A dodecomino in the magnetic field B = 2

· ■ ■ ·
■ ■ ■ ·
■ ■ ■ ■
■ ■ ■ ·

These unit squares have the origin at the picture's lower left corner. Bound the lowest eigenvalue λ₁ of the continuum (−i∇ − A)², with curl A = B and hard walls.

Bounds, including that on |A|, are rounded outwards (lower ones down, upper ones up). Percentages come from the printed bounds.

The flux is 2×12/2π = 3.82 quanta. Take A = B(−0.5y + 0.9, 0.5x − 0.9).

hull corner | A/B | squared
(3, 4) | (−1.1, 0.6) | 1.57
(1, 4) | (−1.1, −0.4) | 1.37
(0, 3) | (−0.6, −0.9) | 1.17
(0, 0) | (0.9, −0.9) | 1.62
(3, 0) | (0.9, 0.6) | 1.17
(4, 1) | (0.4, 1.1) | 1.37
(4, 2) | (−0.1, 1.1) | 1.22

So |A| ≤ 1.28B, and by the triangle inequality no √λₙ moves faster than 1.28 per unit of B. If the bound so carried for level n exceeds Ritz value n − 1, Lehmann–Goerisch restores tight lower bounds below n. Each step thus spends at least one level. At B = 0, where Lehmann–Goerisch starts the chain from Liu's bound on a higher level, 1.8746 ≤ λ₁ ≤ 1.8748. Each row carries one bound to the next field, checks it against the Ritz value below it, and encloses λ₁ there.

at the old B | new B | carried bound | Ritz | λ₁
λ₂₉ ≥ 38.95 | 0.06 | (√38.95 − 0.0768)² ≥ 37.99 | λ₂₈ ≤ 37.24 | 1.875 to 1.876
λ₂₈ ≥ 36.94 | 0.2 | (√36.94 − 0.1792)² ≥ 34.79 | λ₂₇ ≤ 34.21 | 1.881 to 1.882
λ₂₅ ≥ 33.06 | 0.26 | (√33.06 − 0.0768)² ≥ 32.18 | λ₂₄ ≤ 31.64 | 1.885 to 1.887
λ₂₃ ≥ 30.95 | 0.32 | (√30.95 − 0.0768)² ≥ 30.10 | λ₂₂ ≤ 29.69 | 1.891 to 1.892
λ₂₂ ≥ 29.42 | 0.36 | (√29.42 − 0.0512)² ≥ 28.86 | λ₂₁ ≤ 28.37 | 1.896 to 1.897
λ₂₁ ≥ 28.20 | 0.46 | (√28.20 − 0.128)² ≥ 26.85 | λ₂₀ ≤ 26.36 | 1.909 to 1.911
λ₁₉ ≥ 25.80 | 0.52 | (√25.80 − 0.0768)² ≥ 25.02 | λ₁₈ ≤ 24.61 | 1.919 to 1.920
λ₁₈ ≥ 24.47 | 0.58 | (√24.47 − 0.0768)² ≥ 23.71 | λ₁₇ ≤ 23.53 | 1.930 to 1.931
λ₁₇ ≥ 23.35 | 0.68 | (√23.35 − 0.128)² ≥ 22.12 | λ₁₆ ≤ 21.94 | 1.951 to 1.952
λ₁₆ ≥ 21.80 | 0.74 | (√21.80 − 0.0768)² ≥ 21.08 | λ₁₅ ≤ 20.86 | 1.965 to 1.966
λ₁₅ ≥ 20.77 | 0.86 | (√20.77 − 0.1536)² ≥ 19.39 | λ₁₄ ≤ 19.14 | 1.997 to 1.998
λ₁₃ ≥ 18.74 | 0.98 | (√18.74 − 0.1536)² ≥ 17.43 | λ₁₂ ≤ 17.30 | 2.033 to 2.034
λ₁₂ ≥ 17.24 | 1.12 | (√17.24 − 0.1792)² ≥ 15.78 | λ₁₁ ≤ 15.63 | 2.081 to 2.082
λ₁₁ ≥ 15.58 | 1.2 | (√15.58 − 0.1024)² ≥ 14.78 | λ₁₀ ≤ 14.55 | 2.111 to 2.112
λ₁₀ ≥ 14.51 | 1.28 | (√14.51 − 0.1024)² ≥ 13.74 | λ₉ ≤ 13.67 | 2.143 to 2.144
λ₉ ≥ 13.57 | 1.44 | (√13.57 − 0.2048)² ≥ 12.10 | λ₈ ≤ 11.89 | 2.213 to 2.214
λ₈ ≥ 11.85 | 1.52 | (√11.85 − 0.1024)² ≥ 11.15 | λ₇ ≤ 11.06 | 2.250 to 2.251
λ₇ ≥ 11.00 | 1.6 | (√11.00 − 0.1024)² ≥ 10.33 | λ₆ ≤ 10.11 | 2.289 to 2.291
λ₆ ≥ 10.07 | 1.86 | (√10.07 − 0.3328)² ≥ 8.068 | λ₅ ≤ 7.888 | 2.429 to 2.430
λ₅ ≥ 7.876 | 1.94 | (√7.876 − 0.1024)² ≥ 7.311 | λ₄ ≤ 7.179 | 2.475 to 2.476
λ₄ ≥ 7.157 | 2 | (√7.157 − 0.0768)² ≥ 6.751 | λ₃ ≤ 5.267 | 2.51151 to 2.51168

After 21 steps with 1431 quintic functions (11 s), 2.51151 ≤ λ₁ ≤ 2.51168, a width of 0.027% of the magnetic shift, which is about 2.51168 − 1.8746 = 0.63708. Also 3.649 ≤ λ₂ ≤ 3.651 and 5.265 ≤ λ₃ ≤ 5.267. The Landau bound λ₁ ≥ B reaches 80% of λ₁, and the diamagnetic bound, which is the field-free 1.8746, reaches 75%. Uncertified, the field-free state has the position covariance C ≈ [0.311, 0.037; 0.037, 0.420], so its shift B² det C/tr C ≈ 0.707 in the best linear gauge is 1.11 times the true one.